A Delsarte–Yudin test of the axes through a regular simplex with 14 vertices as a ground state of (1 − r²)³ on ℝP¹²

N = 14 undirected axes in ℝ¹³ act as classical particles. Two at an angle θ have the distance r = sin θ. The energy E sums (1 − r²)³ over all 91 pairs, and E₀ is its minimum. The candidate is the axes through the vectors in ℝ¹⁴ with 1 entry 13 and 13 entries −1, normalized, in the hyperplane of zero sum.

Bounds are rounded outwards (lower ones down, upper ones up).

Each has squared length 182. Moving j of the positive entries, in C(1, j) C(13, j) ways, lowers the dot product by 196j, so the inner product of the unit vectors is 1 − (14/13)j. For axes these inner products are squared.

With t = cos²θ, a pair has f(t) = t³. The zonal polynomials of ℝP¹² are P₁ = (13t − 1)/12, P₂ = (85t² − 30t + 1)/56, P₃ = (2261t³ − 1615t² + 255t − 5)/896, … Decimals are calculated from unrounded values, and then rounded.
t | partners n | f | P₁ | P₂ | P₃
1/169 | 13 | 1/4826809 | −1/13 | 421/28561 | −0.0039589
So E/N = ½ Σ n f = 1/742586. The candidate's structure factors S_k = 1 + Σ n P_k are S₁ = 0, S₂ = 2618/2197, S₃ = 352184/371293, so it's a 1-design. Any configuration's S_k are sums of squares, and for h = Σ c_k P_k,
2E/N = 14c₀ − h(1) + Σ n (f − h) + Σ_(k≥1) c_k S_k.
A bound needs h ≤ f and c₁, c₂, … ≥ 0.

Equality needs h to touch f at the candidate's value of t, tangentially. That takes degree 1, which the design's strength covers. At t = 1/169, f = 1/4826809 and f′ = 3/28561, so the tangent is h = 37/4826809 + (36/371293) P₁. The slack f − h = (1/169)(t − 1/169)²(2 + 169t) is nonnegative on [0, 1).

Hence E₀/N ≥ (14c₀ − h(1))/2 = (14 × 37/4826809 − 505/4826809)/2. Both slack sums vanish exactly on the candidate, so it is a ground state, and 0.00000134664 ≤ E₀/N ≤ 0.00000134665. Newton's products have no negative coefficient on P₁, P₂, …, so the proof works for every f with nonnegative derivatives: the candidate is universally optimal in Cohn and Kumar's sense.